Ising model on the hyperkagome lattice, with J₁, J₂, J₂′, J₂″ and J₃

The infinite hyperkagome lattice has sites (1,−1,−1), (2,0,−1), (−1,1,−1), (1,0,0), (0,1,0), (−1,2,0), (−1,−1,1), (0,0,1), (2,2,1), (0,−1,2), (2,1,2), (1,2,2), repeated with periods (4,0,0), (0,4,0) and (0,0,4), with metric R² = x² + y² + z². Each site has a spin σ = ±1, and H = Σ J σᵢσⱼ, counting each pair once, with couplings labelled by symmetry class.

class | R² | example | pairs per site
1 | 2 | (1,0,0) to (0,1,0) | 2
2 | 6 | (2,0,−1) to (0,1,0) | 2
2′ | 6 | (1,0,0) to (−1,−1,1) | 1
2″ | 6 | (0,1,0) to (2,2,1) | 1
3 | 8 | (1,0,0) to (3,2,0) | 2

Bound the ground-state energy per site, E₀, for (J₁, J₂, J₂′, J₂″, J₃) = (3, 1, −1, 1, 1), (5, 4, 2, 5, 2), (−8, 5, 8, 8, −5), (5, −2, −4, −3, −5) and (4, 4, 3, −2, 4).

With spatial averages C = ⟨σᵢσⱼ⟩, the energy per site is E = 2J₁C₁ + 2J₂C₂ + J₂′C₂′ + J₂″C₂″ + 2J₃C₃. An inequality that holds in every state of a small cluster can be averaged over all the cluster's symmetry images. That makes it a linear constraint on these moments in any configuration, periodic or not. Below, a, b, c, … are the values on a cluster's sites, in order, and brackets give the classes of their pairs. Each step adds a constraint that the last optimum violates, and minimizes E again. The steps were picked from a wider search, with the final certificate known.

For (3, 1, −1, 1, 1), E = 6C₁ + 2C₂ − C₂′ + C₂″ + 2C₃. Term by term, E ≥ −12 at the moments (C₁, C₂, C₂′, C₂″, C₃) = (−1, −1, 1, −1, −1).
On the triangle a (2,0,−1), b (1,0,0), c (0,1,0) [ab, bc in class 1; ac in 2], ⟨(a+b+c)²⟩ = 3 + 4C₁ + 2C₂ ≥ 1, as the sum is odd, so L₁ = 1 + 2C₁ + C₂ ≥ 0. It was −2 at the last optimum; now linear programming gives E ≥ −8 at (−1, 1, 1, −1, −1).
On the equilateral triangle a (1,0,0), b (0,1,0), c (0,0,1) [all pairs in class 1], (a+b+c)² ≥ 1 gives L₂ = 1 + 3C₁ ≥ 0. It was −2; now E ≥ −20/3 at (−1/3, −1/3, 1, −1, −1).
On (2,0,−1), (0,1,0), (2,2,1) [ab in 2; bc in 2″; ac in 3], (a+b+c)² ≥ 1 gives L₃ = 1 + C₂ + C₂″ + C₃ ≥ 0. It was −4/3; now E ≥ −16/3 at (−1/3, −1/3, 1, 1/3, −1).
On (2,1,−2), (1,0,0), (0,1,0) [bc in 1; ab in 2′; ac in 3], (a−b+c)² ≥ 1 gives L₄ = 1 − C₁ − C₂′ + C₃ ≥ 0. It was −2/3; now E ≥ −14/3 at (−1/3, −1/3, 1, −1/3, −1/3).
The certificate is E + 14/3 = L₁ + (5/3)L₂ + L₃ + L₄, in which no term is negative. From above, a search of periodic cells suggests σ = −1 only at (3,1,−1), (3,−2,0), (0,1,0), (0,0,1), (2,2,1), (3,3,1), (1,−2,2), (0,−1,2), (2,1,2), (2,0,3), (1,3,3), (1,0,4), with periods (4,0,0), (0,4,4), (0,4,−4) (24-site cell). Per cell 32 of 48, 32 of 48, 0 of 24, 16 of 24 and 32 of 48 pairs are antiparallel, which matches the optimum, so E₀ = −14/3.
Relative to the ordering energy (a uniformly random configuration’s energy minus this one’s), 14/3, the gap went 157%, 71%, 43%, 14%, 0, and dropping one constraint reopens it to 14% (L₁), 71% (L₂), 29% (L₃) or 14% (L₄). For general couplings the multipliers are 2J₂ − J₂″ on L₁, (2J₁ − 4J₂ + J₂″ + 2J₃)/3 on L₂, J₂″ on L₃, 2J₃ − J₂″ on L₄ and J₂″ − J₂′ − 2J₃ on (1 − C₂′). Varying J₂′ alone, the proof holds for J₂′ ≤ −1.

For (5, 4, 2, 5, 2), E = 10C₁ + 8C₂ + 2C₂′ + 5C₂″ + 4C₃. With L₁ to L₄, E ≥ −35/3 at (−1/3, −1/3, −1, −1, 1/3).
On (1,0,0), (3,−1,1), (2,1,2) [all pairs in class 2″], (a+b+c)² ≥ 1 gives L₅ = 1 + 3C₂″ ≥ 0. It was −2; now E ≥ −11 at (−1/3, −1/3, −1, −1/3, −1/3).
On (1,0,0), (0,1,0), (−1,−1,1) [ab in 1; bc in 2; ac in 2′], (a+b+c)² ≥ 1 gives L₆ = 1 + C₁ + C₂ + C₂′ ≥ 0. It was −2/3; now E ≥ −29/3 at (−1/3, −1/3, −1/3, −1/3, −1/3).
On a (−1,1,−1), b (1,0,0), c (0,1,0), d (−1,−1,1), e (0,0,1) [ac, bc, be, ce, de in 1; ab, cd in 2; ae, bd in 2′; ad in 3], ⟨(a+b+c+d+e)²⟩ = 5 + 10C₁ + 4C₂ + 4C₂′ + 2C₃ ≥ 1, so L₇ = 2 + 5C₁ + 2C₂ + 2C₂′ + C₃ ≥ 0. It was −4/3; now E ≥ −43/5 at (−1/15, −13/15, −1/15, −1/3, 1/5).
The certificate is E + 43/5 = (14/5)L₁ + (16/5)L₃ + (3/5)L₅ + (2/5)L₆ + (4/5)L₇. Take σ = −1 only at (0,0,−7), (3,3,−7), (2,1,−6), (0,3,−6), (2,0,−5), (3,1,−5), (0,0,−3), (2,2,−3), (3,3,−3), (2,1,−2), (2,0,−1), (1,0,0), (0,0,1), (2,2,1), (3,3,1), (2,0,3), (1,3,3), (1,0,4), (3,2,4), (2,2,5), (3,3,5), (2,0,7), (3,1,7), (1,3,7), (3,2,8), (3,3,9), (0,3,10), (2,0,11), (3,1,11), (1,3,11), with periods (4,0,0), (0,4,0), (0,0,20) (60-site cell). Per cell 64 of 120, 112 of 120, 32 of 60, 40 of 60 and 48 of 120 pairs are antiparallel, which matches the optimum, so E₀ = −43/5.
Relative to the ordering energy, 43/5, the gap went 36%, 28%, 12%, 0, and dropping one constraint reopens it to 20% (L₁), 36% (L₃), 14% (L₅), 0.78% (L₆) or 12% (L₇). As C₂ = −13/15 + (3/5)L₁ + (2/5)L₃ − (2/15)L₅ + (4/5)L₆ − (2/5)L₇, any configuration within ε of E₀ has −13/15 − (1/2)ε ≤ C₂ ≤ −13/15 + 2ε.

For (−8, 5, 8, 8, −5), E = −16C₁ + 10C₂ + 8C₂′ + 8C₂″ − 10C₃. With L₁ to L₇, E ≥ −140/3 at (1, −1, −1, −1/3, 1).
On (−1,−2,0), (1,0,0), (0,0,1) [bc in 1; ac in 2; ab in 3], (a−b+c)² ≥ 1 gives L₈ = 1 − C₁ + C₂ − C₃ ≥ 0. It was −2; now E ≥ −80/3 at (1, −1/3, −1, −1/3, −1/3).
On the sites of L₁, (a−b+c)² ≥ 1 gives L₉ = 1 − 2C₁ + C₂ ≥ 0. It was −4/3, but (1, 1, −1, −1/3, 1) still reaches −80/3.
On the sites of L₄, (a+b−c)² ≥ 1 gives L₁₀ = 1 − C₁ + C₂′ − C₃ ≥ 0. It was −2; now E ≥ −56/3 at (1/5, −3/5, −3/5, −1/3, 1/5).
On a (−2,0,−1), b (−3,0,0), c (0,1,0), d (−1,2,0), e (−1,−1,1), f (0,0,1), g (−2,2,1) [ab, cd, cf, dg, ef in 1; ac, ce, df in 2; ad, cg in 2′; be in 2″; ae, bg in a further class 2‴, with R² = 6; af, ag, bd, fg in 3; bf, eg in a further class 4, with R² = 10; bc, de in a further class 4′, with R² = 10], ⟨(b+c+e+g−a−d−f)²⟩ = 7 − 10C₁ + 2C₂ + 4C₂′ + 2C₂″ − 4C₃ ≥ 1, so L₁₁ = 3 − 5C₁ + C₂ + 2C₂′ + C₂″ − 2C₃ ≥ 0. It was −8/15; now E ≥ −568/33 at (5/33, −23/33, −5/11, −1/3, 5/33).
On a (−2,0,−1), b (−1,−2,0), c (1,0,0), d (0,1,0), e (−1,−1,1), f (0,0,1), add these lines, whose means follow the arrows:
  cd − (be + cf + df + ef) → −3C₁
  ad + bf + de → 3C₂
  ce → C₂′
  ab → C₂″
  −bc → −C₃
Over 2⁶ states the least sum is −3, so L₁₂ = 3 − 3C₁ + 3C₂ + C₂′ + C₂″ − C₃ ≥ 0. It was −16/33; now E ≥ −120/7 at (1/21, −11/21, −11/21, −1/3, 3/7).
The certificate is E + 120/7 = (12/7)L₅ + (17/7)L₆ + (31/7)L₈ + (19/7)L₁₁ + (1/7)L₁₂. Take σ = −1 only at (1,0,−12), (0,1,−12), (3,2,−12), (1,2,−10), (1,3,−9), (1,0,−8), (3,2,−8), (2,2,−7), (1,2,−6), (1,0,−4), (0,1,−4), (3,2,−4), (0,0,−3), (2,2,−3), (2,1,−2), (1,2,−2), (2,0,−1), (1,0,0), (0,1,0), (0,0,1), (2,2,1), (2,1,2), (1,2,2), (0,3,2), (0,1,4), (0,0,5), (2,1,6), (0,3,6), (3,1,7), (0,1,8), (2,1,10), (1,2,10), (0,3,10), (3,1,11), (1,3,11), (0,1,12), (3,2,12), (3,3,13), (1,2,14), (0,3,14), (3,1,15), (1,3,15), with periods (4,0,0), (0,4,0), (0,0,28) (84-site cell). Per cell 80 of 168, 128 of 168, 64 of 84, 56 of 84 and 48 of 168 pairs are antiparallel, which matches the optimum, so E₀ = −120/7.
Relative to the ordering energy, 120/7, the gap went 172%, 56%, 56%, 8.9%, 0.40%, 0, and dropping one constraint reopens it to 20% (L₅), 6.7% (L₈), 1.1% (L₁₁) or 0.40% (L₁₂). Dropping just L₆ costs nothing. The simpler choice of σ = +1 only at (2,0,−1), (3,1,−1), (1,3,−1), (3,3,1), (0,3,2), (3,1,3), (1,3,3), (3,2,4), (3,3,5), with periods (4,0,0), (0,4,0), (0,0,8) (24-site cell) has moments (0, −1/2, −1/2, −1/3, 1/2), so the certificate's nonzero terms are L₁₁ = 1/6 and L₁₂ = 1/6, and it lies (19/7)·(1/6) + (1/7)·(1/6) = 10/21 above the lower bound.

For (5, −2, −4, −3, −5), E = 10C₁ − 4C₂ − 4C₂′ − 3C₂″ − 10C₃. With L₁ to L₁₂, E ≥ −73/3 at (−1/3, 1, 1, 1, 1).
On the sites of L₈, (b+c−a)² ≥ 1 gives L₁₃ = 1 + C₁ − C₂ − C₃ ≥ 0. It was −4/3; now E ≥ −19 at (−1/3, −1/3, 1, 1, 1).
On the sites of L₄, (b+c−a)² ≥ 1 gives L₁₄ = 1 + C₁ − C₂′ − C₃ ≥ 0. It was −4/3; now E ≥ −41/3 at (−1/3, −1/3, −1/3, 1, 1).
On the sites of L₃, (a+b−c)² ≥ 1 gives L₁₅ = 1 + C₂ − C₂″ − C₃ ≥ 0. It was −4/3; now E ≥ −37/3 at (−1/3, 1/3, 1/3, 1, 1/3).
On (1,0,0), (4,1,0), (2,1,2) [ac in 2″; bc in 3; ab in 4′], (a+b−c)² ≥ 1 gives 1 − C₂″ − C₃ + C₄′ ≥ 0. On a (−2,0,−1), b (−1,1,−1), c (1,0,0), d (0,1,0), e (0,0,1) [ab, bd, cd, ce, de in 1; ad, bc in 2; be in 2′; ae in 3; ac in 4′], ⟨(c+d+e−a−b)²⟩ = 5 + 6C₁ − 4C₂ − 2C₂′ − 2C₃ − 2C₄′ ≥ 1, so 2 + 3C₁ − 2C₂ − C₂′ − C₃ − C₄′ ≥ 0. Adding these two cancels C₄′ and leaves L₁₆ = 3 + 3C₁ − 2C₂ − C₂′ − C₂″ − 2C₃ ≥ 0. It was −2/3; now E ≥ −103/9 at (−1/3, 1/9, 1/9, 5/9, 5/9).
The certificate is E + 103/9 = (1/9)L₂ + 3L₁₃ + (8/3)L₁₄ + (5/3)L₁₅ + (4/3)L₁₆. Take σ = +1 everywhere. Per cell 0 of 24, 0 of 24, 0 of 12, 0 of 12 and 0 of 24 pairs are antiparallel, and the moments are (1, 1, 1, 1, 1), so −103/9 ≤ E₀ ≤ −11. The gap, (1/9)·4 = 4/9, comes from L₂ = 4. The search did not close it.
Relative to the ordering energy, 11, the gap went 121%, 73%, 24%, 12%, 4.0%, and dropping one constraint widens it to 4.5% (L₂), 16% (L₁₃), 36% (L₁₄), 24% (L₁₅) or 12% (L₁₆).

For (4, 4, 3, −2, 4), E = 8C₁ + 8C₂ + 3C₂′ − 2C₂″ + 8C₃. With L₁ to L₁₆, E ≥ −15 at (1/7, −5/7, −1/7, 1, −1).
On the sites of L₈, (a+b+c)² ≥ 1 gives L₁₇ = 1 + C₁ + C₂ + C₃ ≥ 0. It was −4/7; now E ≥ −13 at (1/3, −1/3, −1, 1, −1).
On (1,2,−2), (1,0,0), (3,2,0) [all pairs in class 3], (a+b+c)² ≥ 1 gives L₁₈ = 1 + 3C₃ ≥ 0. It was −2; now E ≥ −91/9 at (1/9, −7/9, −1/3, 5/9, −1/3).
On a (−2,0,−1), b (0,1,0), c (−1,2,0), d (0,0,1), e (−2,2,1) [bc, bd, ce in 1; ab, cd in 2; ac, be in 2′; ad, ae, de in 3], ⟨(a+b+c+d+e)²⟩ = 5 + 6C₁ + 4C₂ + 4C₂′ + 6C₃ ≥ 1, so L₁₉ = 2 + 3C₁ + 2C₂ + 2C₂′ + 3C₃ ≥ 0. It was −8/9; now E ≥ −9 at (−1/3, −1/3, 1/3, 1, −1/3).
On a (2,0,−1), b (3,1,−1), c (1,3,−1), d (1,0,0), e (0,1,0), f (3,2,0), g (2,2,1) [ab, ad, bf, de, fg in 1; ae, bd, bg in 2; af in 2′; ce, cg, eg in 2″; cf, dg in 2‴; ag, bc, df in 3; cd, ef in 4; ac, be in 4′], ⟨(a+b−c+d+e+f+g)²⟩ = 7 + 10C₁ + 6C₂ + 2C₂′ − 2C₂″ + 2C₃ ≥ 1, so L₂₀ = 3 + 5C₁ + 3C₂ + C₂′ − C₂″ + C₃ ≥ 0. It was −2/3; now E ≥ −133/15 at (−1/15, −3/5, 1/5, 11/15, −1/3).
On a (0,−1,−2), b (1,−1,−1), c (−2,0,−1), d (−1,1,−1), e (−1,−2,0), f (1,0,0), g (0,1,0), k (−1,−1,1), l (0,0,1), add:
  ab + bf + cd + dg + ek + fg + fl + gl + kl → 9C₁
  af + bl + cg + df + el + gk → 6C₂
  bg + dl + fk → 3C₂′
  −(ac + ae + ce) → −3C₂″
  bd + bk + dk → 3C₃
Over 2⁹ states the least sum is −6, so L₂₁ = 2 + 3C₁ + 2C₂ + C₂′ − C₂″ + C₃ ≥ 0. It was −4/15; now E ≥ −79/9 at (1/9, −7/9, 1/9, 5/9, −1/3).
The certificate is E + 79/9 = (5/3)L₁₅ + 3L₁₇ + (7/9)L₁₈ + (4/3)L₁₉ + (1/3)L₂₁. Take σ = −1 only at (0,1,−4), (3,2,−4), (2,2,−3), (1,2,−2), (1,3,−1), (1,0,0), (0,1,0), (0,0,1), (2,2,1), (2,1,2), (1,2,2), (3,1,3), (0,1,4), (0,0,5), (1,2,6), (0,3,6), (3,1,7), (1,3,7), with periods (4,0,0), (0,4,0), (0,0,12) (36-site cell). Per cell 32 of 72, 64 of 72, 16 of 36, 8 of 36 and 48 of 72 pairs are antiparallel, which matches the optimum, so E₀ = −79/9.
Relative to the ordering energy, 79/9, the gap went 71%, 48%, 15%, 2.5%, 1.0%, 0, and dropping one constraint reopens it to 6.3% (L₁₇), 7.1% (L₁₈), 5.1% (L₁₉) or 1.0% (L₂₁). Dropping just L₁₅ costs nothing. For general couplings the multipliers are (4J₂ + J₂′ − 4J₁ − J₂″)/3 on L₁₅, 2J₂ − J₂′ + J₂″ on L₁₇, (6J₃ − 2J₁ − 4J₂ − J₂′ − 5J₂″)/9 on L₁₈, (2J₂ + 2J₂′ + J₂″ − 2J₁)/3 on L₁₉ and (4J₁ − 4J₂ − J₂′ − 2J₂″)/3 on L₂₁. Varying J₂′ alone, the proof holds for 1 ≤ J₂′ ≤ 4. Below 1 the structure is beaten by σ = −1 only where 2x + z ≡ 0, 1 mod 4 (12-site cell), with moments (−1/3, −1/3, 1, 1, −1/3).

The searches whose results were kept took 1 s.